A two-dimensional donor at the focus of a hard half ellipse

Let r₁ and r₂ be the distances from z = −1 and z = 1 on the axis. An electron is kept to r₁ + r₂ < 6 and z > 0, with ψ = 0 on the boundary and H = −½∇² − 1/r₂, in effective atomic units. Enclose E, the lowest level that is even in y, in the continuum (y, z) plane.

Bounds are rounded outwards (lower ones down, upper ones up), as are the least and greatest ratios before they are added. Gaps come from the printed numbers.

Removing the wall gives E ≥ −2. The disc of radius 1 about the nucleus fits inside, so a local-energy bound in it gives E ≤ −1.349. The disc of radius 3 contains the cavity, so a local-energy bound in it gives E ≥ −2.000.

With ξ, η = (r₁ ± r₂)/2 and ψ = f(ξ)g(η), 2r₁r₂(H − ε)ψ/ψ = α(ξ) + β(η), where
  αf = (1 − ξ²)f″ − ξf′ − (2εξ² + 2ξ)f,
  βg = (η² − 1)g″ + ηg′ + (2εη² − 2η)g.
For positive f and g that vanish at the wall, min α + min β ≥ 0 proves E ≥ ε, and max α + max β ≤ 0 proves E ≤ ε, since (H − ε)ψ/ψ then has one sign (Barta). Put ξ = 1 + 2t in f and η = 1 − t in g, with derivatives in t from now on. When a quotient's numerator and denominator are expanded in t^j(1 − t)^(n − j), it is a weighted mean of the ratios of their coefficients.

At ε = −2.4:
  αf = −(t + t²)f″ − (0.5 + t)f′ + (2.8 + 15.2t + 19.2t²)f, and a finite α needs f″(1) = −(3/4)f′(1),
  f = (1 − t)(69 − 189t + 240t² − 161t³ + 56t⁴ − 7t⁵) = 69 − 258t + 429t² − 401t³ + 217t⁴ − 63t⁵ + 7t⁶,
  α = (322.2 − 380.4t − 484.5t² + 530.9t³ + 1225.6t⁴ − 2007.6t⁵ + 968.8t⁶ − 134.4t⁷)/(69 − 189t + 240t² − 161t³ + 56t⁴ − 7t⁵),
  with ratios 322.2/69 ≈ 4.670, 1875/294 ≈ 6.378, 3999.3/555 ≈ 7.206, 3679.4/619 ≈ 5.944, 2173.2/447 ≈ 4.862, 1069.8/209 ≈ 5.119, 304.5/59 ≈ 5.161, 40.6/8 ≈ 5.075.
  βg = −(2t − t²)g″ − (1 − t)g′ − (6.8 − 11.6t + 4.8t²)g, and a finite β needs g″(1) = 0,
  g = (1 − t)(10 − 12t + 10t² − 4t³ + t⁴) = 10 − 22t + 22t² − 14t³ + 5t⁴ − t⁵,
  β = (−46 + 65.6t − 89.2t² + 100.8t³ − 76.2t⁴ + 30.8t⁵ − 4.8t⁶)/(10 − 12t + 10t² − 4t³ + t⁴),
  with ratios −46/10 ≈ −4.600, −210.4/48 ≈ −4.383, −451.2/100 ≈ −4.512, −520/116 ≈ −4.483, −343/79 ≈ −4.342, −124/30 ≈ −4.133, −19/5 ≈ −3.800.
Since 4.66 − 4.60 > 0, E ≥ −2.4.

At ε = −1.4:
  αf = −(t + t²)f″ − (0.5 + t)f′ + (0.8 + 7.2t + 11.2t²)f,
  f = (1 − t)(37 − 82t + 99t² − 71t³ + 32t⁴ − 8t⁵ + t⁶) = 37 − 119t + 181t² − 170t³ + 103t⁴ − 40t⁵ + 9t⁶ − t⁷,
  α = (89.1 − 163.7t + 89.7t² + 12.1t³ + 149.7t⁴ − 341.7t⁵ + 252.6t⁶ − 82.4t⁷ + 11.2t⁸)/(37 − 82t + 99t² − 71t³ + 32t⁴ − 8t⁵ + t⁶),
  with ratios 89.1/37 ≈ 2.408, 549.1/214 ≈ 2.566, 1438.6/561 ≈ 2.564, 2102.2/873 ≈ 2.408, 2063.2/882 ≈ 2.339, 1432.2/592 ≈ 2.419, 649.3/258 ≈ 2.517, 162.1/67 ≈ 2.419, 16.6/8 ≈ 2.075.
  βg = −(2t − t²)g″ − (1 − t)g′ − (4.8 − 7.6t + 2.8t²)g,
  g = (1 − t)(2 − 2t + t²) = 2 − 4t + 3t² − t³,
  β = (−5.6 + 6.8t − 16.6t² + 13.2t³ − 2.8t⁴)/(2 − 2t + t²),
  with ratios −5.6/2 ≈ −2.800, −15.6/6 ≈ −2.600, −29.8/7 ≈ −4.257, −22/4 ≈ −5.500, −5/1 ≈ −5.000.
Since 2.57 − 2.60 < 0, E ≤ −1.4.

Polynomials fitted to flatten α and β do better, and are checked exactly. Numerical solutions guide the fits and each ε. The ranges are taken at ε ≈ E, and gaps are relative to the free level's binding 2. Degrees 2, 3 and 4 gave no enclosure.
degree | range of α | range of β | lower | upper | relative gap | seconds
6 | 0.16 | 0.0086 | −1.97 | −1.76 | 0.11 | 0.2
8 | 0.0041 | 2.3e-4 | −1.8740 | −1.8692 | 0.0024 | 0.2
11 | 4.4e-6 | 1.3e-6 | −1.8717270 | −1.8717208 | 3.1e-6 | 0.2
15 | 9.3e-10 | 1.3e-9 | −1.8717238762 | −1.8717238737 | 1.3e-9 | 0.2
α and β approach the separation constants 3.677 and −3.677 (uncertified).

Varying the wall's ξ:
wall's ξ | lower | upper
2.4 | −1.8211 | −1.8210
3 | −1.8718 | −1.8717
3.8 | −1.8786 | −1.8785
4.6 | −1.8790 | −1.8789